Bounds on the lowest ²Σ⁺ and ⁴Σ⁺ levels of three electrons on charges 5/2 and 1 at R = 0.6 bohr

Three electrons move in the continuum around fixed point charges: X(1) and X(2) are a distance R apart, where R = 0.6. In atomic units Ĥ = h₁ + h₂ + h₃ + 1/r₁₂ + 1/r₁₃ + 1/r₂₃, with h = −∇²/2 − (5/2)/r_X(1) − 1/r_X(2). Energies omit the Coulomb energy among the centres, (5/2)/0.6 ≈ 4.167. The point group is C∞v, of whose rotations about the z axis only multiples of 45° are used to sort the states. In each of the sectors ²Σ⁺ (totally symmetric) and ⁴Σ⁺, the levels are E₀ ≤ E₁ ≤ …, with each multiplet counted once. Enclose E₀.

Bounds are rounded outwards (lower ones and ρ down, upper ones up). Percentage gaps come from the printed numbers.

The simplest bound unites the centres. With the hydrogen-like g_A = −∇²/2 − 3.5/r_A, h = (5/7)g_X(1) + (2/7)g_X(2), so dropping the repulsion and filling each g's shells gives at least −13.78125 for doublets (1s² 2s) and −9.1875 for quartets (1s 2s 2p). The states of h below −0.32 are counted by the eigenvalues above 1 of its Birman–Schwinger kernel. Expanding that in 1300 Sturmians, with a bound on the rest, shows that eigenvalue number 31 is at most 0.894, so there are only 30: 10×σ + 6×π + 3×δ + φ. Gaussian orbitals |i⟩ approximate those, and 5×σ + 3×π + δ more allow for correlation. Bounds on their residuals prove h ≥ Σ eᵢ|i⟩⟨i| − 0.32(1 − P), where P projects on all 43. These are the main ones used below, with their radius about the centre of charge, their mean inverse distance from each kind of centre (which shows where they sit) and their e:

orbital | √⟨r²⟩ | ⟨1/r_X(1)⟩ | ⟨1/r_X(2)⟩ | e
1σ | 0.628 | 2.62 | 1.74 | −4.715
2σ | 1.43 | 0.99 | 1.13 | −1.689
1π | 1.65 | 0.81 | 0.77 | −1.461
3σ | 2.11 | 0.75 | 0.62 | −1.334
4σ | 3.6 | 0.42 | 0.45 | −0.723
5σ | 3.2 | 0.40 | 0.40 | −0.689
1δ | 3.2 | 0.38 | 0.38 | −0.674
6σ | 4.5 | 0.35 | 0.31 | −0.620
1φ | 5.4 | 0.22 | 0.22 | −0.382

Without repulsion a configuration has its bare energy, the sum of its e. Bazley's projection restores part of the repulsion: by Cauchy–Schwarz, 1/r₁₂ is at least the operator that is (Q r₁₂ Q)⁻¹ on a set Q of orbital pairs and 0 elsewhere. One use of it is to split Ĥ into pairs, as half the sum of hᵢ + hⱼ + 2/rᵢⱼ. Each term is then above −5.123 (³Σ⁺) as a triplet and −6.628 (¹Σ⁺) as a singlet. That gives (3/4)(−5.123 − 6.628) ≥ −8.814 for doublets, which have on average 3/2 pairs of each kind, and (3/2)(−5.123) ≥ −7.685 for quartets, whose three pairs are all triplets. With the three projected repulsions kept together, a state with an electron outside P is only known to lie above the other two electrons' bound plus that electron's −0.32. That is a ceiling on the bounds, at −7.940 − 0.32 = −8.260 for doublets and −5.685 − 0.32 = −6.005 for quartets. With all pairs in Q, the sectors with the lowest bounds are:

sector | lowest configuration | bare | configurations | E₀ ≥
²Σ⁺ | (1σ)² 2σ | −4.715 − 4.715 − 1.689 = −11.119 | 2990 | −8.322
²Π | (1σ)² 1π | −4.715 − 4.715 − 1.461 = −10.891 | 4382 | ceiling
²Δ | (1σ)² 1δ | −4.715 − 4.715 − 0.674 = −10.104 | 3284 | ceiling
²Φ | (1σ)² 1φ | −4.715 − 4.715 − 0.382 = −9.812 | 2238 | ceiling
⁴Σ⁺ | 1σ 2σ 3σ | −4.715 − 1.689 − 1.334 = −7.738 | 1265 | −6.143
⁴Π | 1σ 2σ 1π | −4.715 − 1.689 − 1.461 = −7.865 | 2070 | −6.092
⁴Σ⁻ | 1σ (1π)² | −4.715 − 1.461 − 1.461 = −7.637 | 1020 | ceiling
⁴Δ | 1σ 2σ 1δ | −4.715 − 1.689 − 0.674 = −7.078 | 1523 | ceiling
⁴Φ | 1σ 1π 1δ | −4.715 − 1.461 − 0.674 = −6.850 | 1030 | ceiling

The next bare energies in ²Σ⁺ are (1σ)² 3σ at −10.764, (1σ)² 4σ at −10.153 and (1σ)² 5σ at −10.119. The next bare energies in ⁴Σ⁺ are 1σ 2σ 4σ at −7.127, 1σ 2σ 5σ at −7.093 and 1σ 2σ 6σ at −7.024. With Q limited to pairs of the lowest orbitals (40 s in all), the ceiling and the first two levels' bounds are:

orbitals | ²Σ⁺ ceiling | E₀ ≥ | E₁ ≥ | ⁴Σ⁺ ceiling | E₀ ≥ | E₁ ≥
2 | −8.481 | −9.496 | −8.885 | −6.497 | −7.084 | −6.863
4 | −8.476 | −9.491 | −8.880 | −6.370 | −7.084 | −6.774
5 | −8.448 | −8.852 | −8.818 | −6.063 | −6.467 | −6.433
7 | −8.445 | −8.746 | −8.526 | −6.051 | −6.352 | −6.260
13 | −8.442 | −8.743 | −8.523 | −6.050 | −6.351 | −6.191
17 | −8.434 | −8.521 | −8.472 | −6.046 | −6.198 | −6.084
30 | −8.431 | −8.516 | −8.458 | −6.045 | −6.196 | ceiling
36 | −8.392 | −8.471 | −8.416 | −6.029 | −6.175 | ceiling
43 | −8.260 | −8.322 | −8.271 | −6.005 | −6.143 | ceiling

For a normalized ψ of K symmetrized correlated Gaussians, λ = ⟨Ĥ⟩ is an upper bound and r = (Ĥ − λ)ψ is the residual. If λ < ρ ≤ E₁, then (Ĥ − E₀)(Ĥ − ρ) ≥ 0, which gives Temple's E₀ ≥ λ − ‖r‖²/(ρ − λ). Even with half its kinetic energy, h is certified to stay above −8.1. So with T the electrons' kinetic energy and any s > 0, Ĥ + c ≥ (T + s)/2 for c = 24.3 + s/2. Dividing the product by Ĥ + c discounts the residual's short wavelengths, and gives the weighted bound E₀ ≥ λ − μ(ρ + c)/(ρ − λ) for a certified μ ≥ 2⟨r|(T + s)⁻¹|r⟩. Both norms are rounded up far enough to cover the rounding of λ.

In ²Σ⁺, 16, 32, 64 and 128 correlated Gaussians give the upper bounds −8.223, −8.234, −8.238 and −8.239. Temple's inequality cannot start, since E₁ is only known to exceed −8.271, which is not above any of them.

⁴Σ⁺ has ρ = −6.005, s = 10 and c = 29.3:

K | λ | ‖r‖² | μ | Temple's bound | weighted bound | seconds
4 | −5.970 | 10.4 | 0.128 | no bound | no bound | 0.4
8 | −6.069 | 9.65 | 0.0835 | −156.9 | −36.462 | 0.8
16 | −6.113 | 6.35 | 0.0288 | −65.0 | −12.325 | 1.6
32 | −6.127 | 3.02 | 0.00683 | −30.9 | −7.432 | 4.1
64 | −6.130 | 1.56 | 0.00174 | −18.7 | −6.455 | 12
128 | −6.1316 | 1.13 | 0.000434 | −15.06 | −6.2115 | 39
256 | −6.1318 | 0.720 | 0.000104 | −11.82 | −6.1510 | 150

In the last row ρ − λ = 0.1268, so the weighted bound subtracts 0.000104·23.295/0.1268 ≤ 0.0192.

Here are the lower bounds together. In brackets is each one's gap to the best upper bound, relative to the ionization energy (the ion's ground energy, from a separate trial function, less this level's upper bound: −7.865 + 8.239 = 0.374 for ²Σ⁺) and the mean electron repulsion (1.371 for ⁴Σ⁺).

method | ²Σ⁺ | ⁴Σ⁺
united centres | −13.782 (1482%) | −9.188 (223%)
bare | −11.119 (770%) | −7.738 (117%)
pairs | −8.814 (154%) | −7.685 (113%)
Bazley, 43 orbitals | −8.322 (22%) | −6.143 (0.82%)
Temple | no bound | −11.82 (415%)
weighted | no bound | −6.1510 (1.4%)
E₀ ∈ | [−8.322, −8.239] | [−6.143, −6.1318]

⁴Σ⁺ − ²Σ⁺ is in [2.096, 2.1902], and the first row whose bound on ⁴Σ⁺ proves that order is "bare". Adding at least 4.166 for the centres puts ²Σ⁺ above −4.156, at least 1.129 above separated centres with two 1s electrons on a charge 5/2 and one 1s electron on a charge 1 (at most −(5/2 − 5/16)² − 1/2 ≤ −5.285, by a screened 1s² trial function). With only ²Γ ≥ −8.260 from Bazley's projection, this does not prove ²Σ⁺ to be the lowest doublet. The lowest quartet is ⁴Σ⁺, as the same methods give ⁴Π ≥ −6.092 and at least −6.005 in every other sector. The last trial functions have these means, which are not bounds (Σ runs over the electrons or their pairs, and equivalent centres are averaged):

state | kinetic energy | r₁₂ | Σ1/rᵢⱼ | Σ1/r_X(1) | Σ1/r_X(2)
²Σ⁺ | 6.350 | 2.32 | 2.263 | 5.228 | 3.784
⁴Σ⁺ | 5.114 | 2.81 | 1.371 | 3.847 | 2.999